Density-matrix conditions for the indenyl radical in the Hubbard model

The molecule is C₉H₇, with the SMILES [CH]1C=Cc2ccccc21. Its nine carbons, numbered in that order, have one π orbital each, and the 10 bonds are 1–2–…–9, 1–9 and 4–9. The Hamiltonian is H = −t Σ hᵢⱼ + U Σ nᵢ↑nᵢ↓, where hᵢⱼ = Σσ (c†ᵢσ cⱼσ + h.c.) hops along a bond. Here t = 1 and U = 4, so energies are in units of t.

We bound E₀, the lowest energy of this finite lattice model with nine π electrons and any spin, by minimizing ⟨H⟩ under conditions that every two-electron density matrix obeys. The dual solutions are verified in interval arithmetic.

Bounds are rounded outwards (lower ones down, upper ones up, after a tiny safety margin that can shift even round values). Gaps, gains and their percentages come from the printed numbers.

The Hückel levels are −2.323, −1.545, −1.194, −0.729, −0.295, 0.902, 1.295, 1.695 and 2.194, so nine free electrons leave an open shell, with one in the orbital at −0.295. The best determinant found gives E₀ ≤ −4.299 and a Lanczos vector of spin 1/2 over 15,876 determinants gives E₀ ≤ −5.486, a correlation energy of 1.187.

Averaged over spin rotations and the symmetry (1↔3, 4↔9, 5↔8, 6↔7), the one- and two-electron density matrices have 906 distinct entries, which fix ⟨H⟩ and are tied by ⟨Σnᵢ⟩ = 9 and ⟨c†c(Σnᵢ − 9)⟩ = 0. Condition D asks for ⟨A†A⟩ ≥ 0 for every combination A of products cc, which gives blocks of 45 singlet and 36 triplet pairs. Alone, it lets all 36 electron pairs take the ground state of two electrons with the one-body terms divided by 8. That energy is at least −0.5223 for a singlet and −0.4835 for a triplet, so E₀ ≥ 36×(−0.5223) = −18.8028. This puts 7.79 electrons in one orbital.

Q does the same for c†c†, and G for c†c less a constant, with 81 charge and 81 spin operators. T1 and T2 ask for ⟨A†A + AA†⟩ ≥ 0 with A made of ccc or of c†cc, in which three-electron terms cancel. Here their terms lie on at most two atoms or on one of the 13 connected triples. Symmetry splits the blocks further.

conditions | largest block | seconds | E₀ ≥ | gap/correlation energy
DQ | 25 | 1.2 | −7.938 | 207%
DG | 41 | 3.3 | −6.101 | 52%
DQG | 41 | 3.7 | −6.022 | 45%
DQG + T1 | 49 | 4.4 | −5.902 | 35%
DQG + T2 terms within a bond | 41 | 3.7 | −6.022 | 45%
DQG + T2 terms on any two atoms | 113 | 5.8 | −5.864 | 32%
DQG + T1 + T2 | 152 | 11 | −5.752 | 22%
DQG at Sᶻ = ½, without the spin average | 81 | 46 | −5.901 | 35%

The optima found violate the missing conditions by these lowest eigenvalues, for A with a unit vector of coefficients over distinct products of spin orbitals.

optimum | Q (singlet, triplet) | G (charge, spin) | T1 (spin ½, 3/2) | T2 (spin ½, 3/2)
D | −3.1, −3.1 | −5.8, −27 | −2.8, −2.1 | −14, −14
DQ | imposed | −0.57, −0.54 | −0.12, −0.062 | −0.58, −0.50
DG | −0.074, −0.016 | imposed | −0.046, −0.0018 | −0.051, −0.033
DQG | imposed | imposed | −0.016, −0.022 | −0.031, −0.034
DQG + T1 | imposed | imposed | imposed | −0.020, −0.033

A most violated T2 operator at the DQG optimum has 0%, 68% and 32% of its weight on one, two and three atoms. Of the 0.270 that T1 and T2 gain together, T1 alone brings 44% and T2 within bonds 0%. Taking one block out of DQG lowers its unrounded bound by 0.329 for G's spin block, 0.154 for G's charge block, 0.075 for D's singlets, 0.072 for Q's singlets and 0.002 for D's triplets, and by under 0.001 for Q's triplets. Some of the uncertified optimal moments compare with the symmetry-averaged trial state's as follows.

moment | DQ | DQG | all five | trial state
⟨n₁⟩ | 1.000 | 1.002 | 1.001 | 0.991
⟨n₂⟩ | 1.012 | 1.010 | 1.009 | 1.016
⟨n₄⟩ | 1.008 | 1.007 | 1.006 | 1.006
⟨n₅⟩ | 0.990 | 0.990 | 0.991 | 0.995
⟨n₆⟩ | 0.995 | 0.996 | 0.998 | 0.999
⟨n₁↑n₁↓⟩ | 0.049 | 0.082 | 0.090 | 0.083
⟨n₂↑n₂↓⟩ | 0.070 | 0.098 | 0.102 | 0.113
⟨n₄↑n₄↓⟩ | 0.069 | 0.111 | 0.121 | 0.132
⟨n₅↑n₅↓⟩ | 0.056 | 0.091 | 0.099 | 0.109
⟨n₆↑n₆↓⟩ | 0.058 | 0.096 | 0.103 | 0.111
⟨h₁₂⟩ | 1.107 | 0.993 | 0.982 | 1.020
⟨h₁₉⟩ | 0.796 | 0.811 | 0.825 | 0.637
⟨h₄₅⟩ | 1.048 | 0.980 | 0.983 | 1.052
⟨h₄₉⟩ | 0.840 | 0.808 | 0.804 | 0.908
⟨h₅₆⟩ | 1.121 | 1.026 | 1.033 | 1.004
⟨S₁·S₂⟩ | −0.733 | −0.357 | −0.337 | −0.346
⟨S₁·S₉⟩ | −0.436 | −0.245 | −0.242 | −0.116
⟨S₄·S₅⟩ | −0.588 | −0.296 | −0.291 | −0.312
⟨S₄·S₉⟩ | −0.381 | −0.193 | −0.188 | −0.226
natural occupation 4 | 1.730 | 1.590 | 1.560 | 1.692
natural occupation 5 | 1.124 | 1.127 | 1.133 | 1.026
natural occupation 6 | 0.149 | 0.281 | 0.289 | 0.292

As U varies, the first three rungs give these lower bounds.

U | best determinant | trial spin | E₀ ≤ | DQ | DG | DQG | last gap/correlation energy
−4 | −21.498 | 1/2 | −22.846 | −144.001 | −24.125 | −24.056 | 90%
1 | −9.680 | 1/2 | −9.813 | −10.294 | −9.888 | −9.873 | 45%
2 | −7.525 | 1/2 | −8.054 | −9.285 | −8.302 | −8.260 | 39%
4 | −4.299 | 1/2 | −5.486 | −7.938 | −6.101 | −6.022 | 45%
8 | −2.223 | 1/2 | −3.083 | −6.358 | −3.863 | −3.783 | 81%
16 | −1.121 | 1/2 | −1.598 | −4.707 | −2.179 | −2.132 | 112%